Frustrating spins 3/2 on a triangulated polyhedron with 7 vertices

All 7 sites have spin s = 3/2. H = Σ J Sᵢ·Sⱼ over 15 bonds:
J = 1 on 1–2, 1–4, 1–6, 2–3, 3–4, 3–7, 4–5, 5–6, 5–7
J = x on 2–4, 2–6, 2–7, 4–6, 4–7, 6–7
As x rises from 0, bound the first point x* at which the ground state's total spin changes.

Bounds are rounded outwards (lower ones down, upper ones up), and the intercepts and slopes of the states' lines are rounded up. Percentages come from the printed bounds.

Write H = A + xB. For x ≤ 0, Lieb–Mattis applies to the sublattices {1,3,5} and {2,4,6,7}, of spins 3×3/2 = 9/2 and 4×3/2 = 6, so S = 3/2. Let E be the lowest energy with S = 3/2, and F that of the other 10 sectors. Certified diagonalization (0.2 s) gives, at x = 0:
S | multiplets | energy ≥ | slope ⟨B⟩ ≤
1/2 | 210 | −21.633 | 6.869
3/2 | 364 | −24.330 | 12.950
5/2 | 426 | −22.434 | 12.955
7/2 | 400 | −19.781 | 12.961
9/2 | 315 | −16.373 | 12.962
The 6 sectors left out have energy ≥ −12.210.

Split B into solvable pieces, with S(…) summing spins:
  0.5 S(2,4,6,7)² ≥ 0
Subtract the squares' s(s+1) terms, 2×3.75 = 7.5. So B ≥ −7.5. By Weyl, F ≥ −22.434 − 7.5x while E's state at x = 0 gives E ≤ −24.329 + 12.95x, so x* ≥ 1.895/20.45 ≥ 0.0926.

E and F are concave, so they lie above their chords and below their states' lines ⟨A⟩ + x⟨B⟩. The spin holds while one of E's lines is under F's chords, and has changed once one of F's lines is under E's chords. A coarse scan first finds the spin changed at x = 0.5, so start there.
x = 0.5: E ≥ −18.039 with line −24.013 + 11.95x, and F ≥ −18.369 (S = 1/2) with line −21.346 + 5.958x.
  −24.013 + 11.95x minus F's chord is −1.579 at 0 and 0.331 at 0.5, so x* ≥ 0.5×1.579/1.91 ≥ 0.413.
  −21.346 + 5.958x minus E's chord is 2.984 at 0 and −0.328 at 0.5, so x* ≤ 0.5×2.984/3.312 ≤ 0.451.
x = 0.43: E ≥ −18.885 with line −24.137 + 12.216x, and F ≥ −18.795 (S = 1/2) with line −21.46 + 6.201x.
  [0, 0.43] is safe: at worst, at 0.43, −18.884 < −18.795.
  −24.137 + 12.216x minus F's chord is −0.08912 at 0.43 and 0.34 at 0.5, so x* ≥ 0.43 + 0.07×0.08912/0.42912 ≥ 0.4445.
  −21.46 + 6.201x minus E's chord is 0.09143 at 0.43 and −0.3205 at 0.5, so x* ≤ 0.43 + 0.07×0.09143/0.41193 ≤ 0.4456.

So 0.4445 ≤ x* ≤ 0.4456. The width is 0.25% of the lower end, and Weyl's bound reached 21% of that end. To first order in x, S = 1/2 would cross at (−21.633 + 24.33)/(12.95 − 6.869) ≈ 0.444. Classical spins start to cant near 0.417. Further diagonalization finds a ground state with S = 1/2 at x = 0.447, 0.5 and 1; S = 3/2 at x = 1.5, 2, 3, 5 and 10.